Proving the ground-state spin of a seven-site cluster with 13 bonds as a hopping varies

The seven sites have one orbital each, and the 13 bonds are 1–2–…–7, 1–3, 1–4, 1–6, 2–6, 3–5, 3–7 and 4–6. The Hamiltonian is H = −t Σ hᵢⱼ + U Σ nᵢ↑nᵢ↓, where hᵢⱼ = Σσ (c†ᵢσ cⱼσ + h.c.) hops along a bond. Here t = 1 and U = 8, so energies are in units of t.

Let H(λ) be this Hamiltonian with the hopping on 1–2 and 4–5 multiplied by λ. E(S) is the finite model's lowest energy with four electrons and total spin S. Which spin is lowest at each point of 0.4 ≤ λ ≤ 1?

Lower bounds are rounded down, intervals where the spin is proved are rounded inwards, and those that contain a crossing outwards. Percentages come from the printed intervals.

Values on a grid prove nothing in between, but each E is a minimum of functions linear in λ, and so is concave. It therefore lies above the chord through any two lower bounds, between their points, and below the straight line ⟨H(λ)⟩ of any one trial state, whose slope is that state's hopping energy on the scaled bonds per unit λ. The lower bounds below come from verified Cholesky factorizations (the numbers of multiplets are 196 for S = 0 and 210 for S = 1; 0.2 s in all), and the lines from the lowest state at each point, rounded upwards.

λ | E(0) ≥ | line above E(0) | E(1) ≥ | line above E(1) | other spins ≥
0.4 | −6.2992 | −5.8528 − 1.1157λ | −6.2379 | −5.7182 − 1.2991λ | −4.0960
0.65 | −6.6105 | −5.7205 − 1.3691λ | −6.6042 | −5.5657 − 1.5974λ | −4.3664
0.7 | −6.6802 | −5.6895 − 1.415λ | −6.6851 | −5.5379 − 1.6386λ | −4.4322
1 | −7.1415 | −5.4928 − 1.6485λ | −7.2064 | −5.3842 − 1.822λ | −4.8708

The lines above E(1) from λ = 0.7 and 1 meet at λ ≈ 0.83806, at a height of −6.9111. The nearest rival chord, under E(0), is at −6.8925 there and clears both ends too, so S = 1 on that whole interval. Between λ = 0.65 and 0.7, the chord under E(1) minus the line −5.7205 − 1.3691λ above E(0) goes from 0.006215 to −0.00623, which gives S = 0 from 0.65 up to 0.6749. Between λ = 0.7 and 0.65, the chord under E(0) minus the line −5.5379 − 1.6386λ above E(1) goes from 0.00472 to −0.00751, which gives S = 1 from 0.7 down to 0.6808. The points were chosen one at a time, each near the middle of a long stretch that was still open. Using every interval's chords and the lines from its two ends, they decide this much:

point added | proved | share of the range left open
0.4 and 1 | S = 0 on (0.4, 0.522); S = 1 on (0.846, 1) | 54%
0.7 | S = 0 on (0.4, 0.632); S = 1 on (0.688, 1) | 9.3%
0.65 | S = 0 on (0.4, 0.6749); S = 1 on (0.6808, 1) | 0.98%

The singlet and the triplet cross somewhere in 0.6749 ≤ λ ≤ 0.6808. At λ = 0.7 their lines' slopes are −1.415 and −1.6386, so raising λ favours the triplet.